A Delsarte–Yudin test of an eigenspace embedding of the Sylvester graph as a ground state of 1/r² on S⁸

N = 36 classical particles lie on the unit sphere in ℝ⁹, and r is the chord between two. The energy E sums 1/r² over all 630 pairs, and E₀ is its minimum. The candidate is the vertices of the Sylvester graph, which is distance-regular with intersection array {5, 4, 2; 1, 1, 4}, projected on the eigenspace −3 of its adjacency matrix and normalized.

Bounds are rounded outwards (lower ones down, upper ones up). Unlike other decimals, differences from a bound (also as percentages) use its printed value, and shares of the slack are rounded so that they add up.

A vertex has 5, 20, 10 others at graph distances 1, 2, 3. The eigenvalue equation for the inner products t_i at distance i reads 5t₁ = −3, 1 + 4t₂ = −3t₁, t₁ + 2t₂ + 2t₃ = −3t₂, so they are −3/5, 1/5, −1/5. Their squares sum to 4 over all vertices, which confirms the dimension 36/4 = 9.

With t = x·y = 1 − r²/2, a pair has f(t) = 1/(2 − 2t). The zonal polynomials of S⁸ are P₁ = t, P₂ = (9t² − 1)/8, P₃ = (11t³ − 3t)/8, P₄ = (143t⁴ − 66t² + 3)/80, P₅ = (39t⁵ − 26t³ + 3t)/16, … Decimals are calculated from unrounded values, and then rounded.
t | partners n | f | P₂ | P₃ | P₄ | P₅
−3/5 | 5 | 5/16 | 7/25 | −9/125 | −87/3125 | 153/3125
−1/5 | 10 | 5/12 | −2/25 | 8/125 | 23/3125 | −79/3125
1/5 | 20 | 5/8 | −2/25 | −8/125 | 23/3125 | 79/3125
So E/N = ½ Σ n f = 875/96. The candidate's structure factors S_k = 1 + Σ n P_k are S₁ = 0, S₂ = 0, S₃ = 0, S₄ = 676/625, S₅ = 936/625, so it's a 3-design. Any configuration's S_k are sums of squares, and for h = Σ c_k P_k,
2E/N = 36c₀ − h(1) + Σ n (f − h) + Σ_(k≥1) c_k S_k.
A bound needs h ≤ f and c₁, c₂, … ≥ 0.

Interpolating f at its own −3/5, −3/5, −1/5, −1/5, 1/5, 1/5 gives Newton coefficients 5/16, 25/128, 125/768, 625/4608, 3125/18432, 15625/73728, and h = 23645/41472 + (146075/219648) P₁ + (172625/269568) P₂ + (36875/76032) P₃ + (15625/59904) P₄ + (15625/179712) P₅. It proves E₀/N ≥ 8.9084, and misses the candidate by (c₄S₄ + c₅S₅)/2 ≈ 0.206.

In an ideal 3-design, the 35 partners would have Σt = −1, Σt² = 3, Σt³ = −1. Gauss quadrature puts them at the roots of 13t² + 4t − 1, that is at −0.471, 0.1633, with weights 10.59, 24.41. Let h touch f nearby. The divided differences of f at −1/2, −1/2, 1/6, 1/6 are
order 0: 1/3, 1/3, 3/5, 3/5
order 1: 2/9, 2/5, 18/25
order 2: 4/15, 12/25
order 3: 8/25
Newton's products expand as
t + 1/2 = 1/2 + P₁
(t + 1/2)² = 13/36 + P₁ + (8/9) P₂
(t + 1/2)²(t − 1/6) = 11/216 + (47/132) P₁ + (20/27) P₂ + (8/11) P₃
So h = 376/675 + (1492/2475) P₁ + (64/135) P₂ + (64/275) P₃. The slack f − h = (8/25)(t + 1/2)²(t − 1/6)²/(1 − t) is nonnegative on [−1, 1). Hence E₀/N ≥ (36c₀ − h(1))/2 = (36 × 376/675 − 28/15)/2, and
9.0933 ≤ E₀/N ≤ 9.1146.

These bounds differ by 0.0213, which is 2.0% of the 1.09 saved over random positions. Of the slack, 13.8% comes from t = −3/5, 75.9% from t = −1/5 and 10.3% from t = 1/5. The candidate is not a ground state: numerical descent reaches a verified E/N ≤ 9.1073, which is below the candidate's E/N by 0.00728, or 34% of the gap. So 9.0933 ≤ E₀/N ≤ 9.1073.

Lower degrees give 8.50 (degree 1, contacts at −0.029) and 8.89 (degree 2, contacts at −1, 0.059).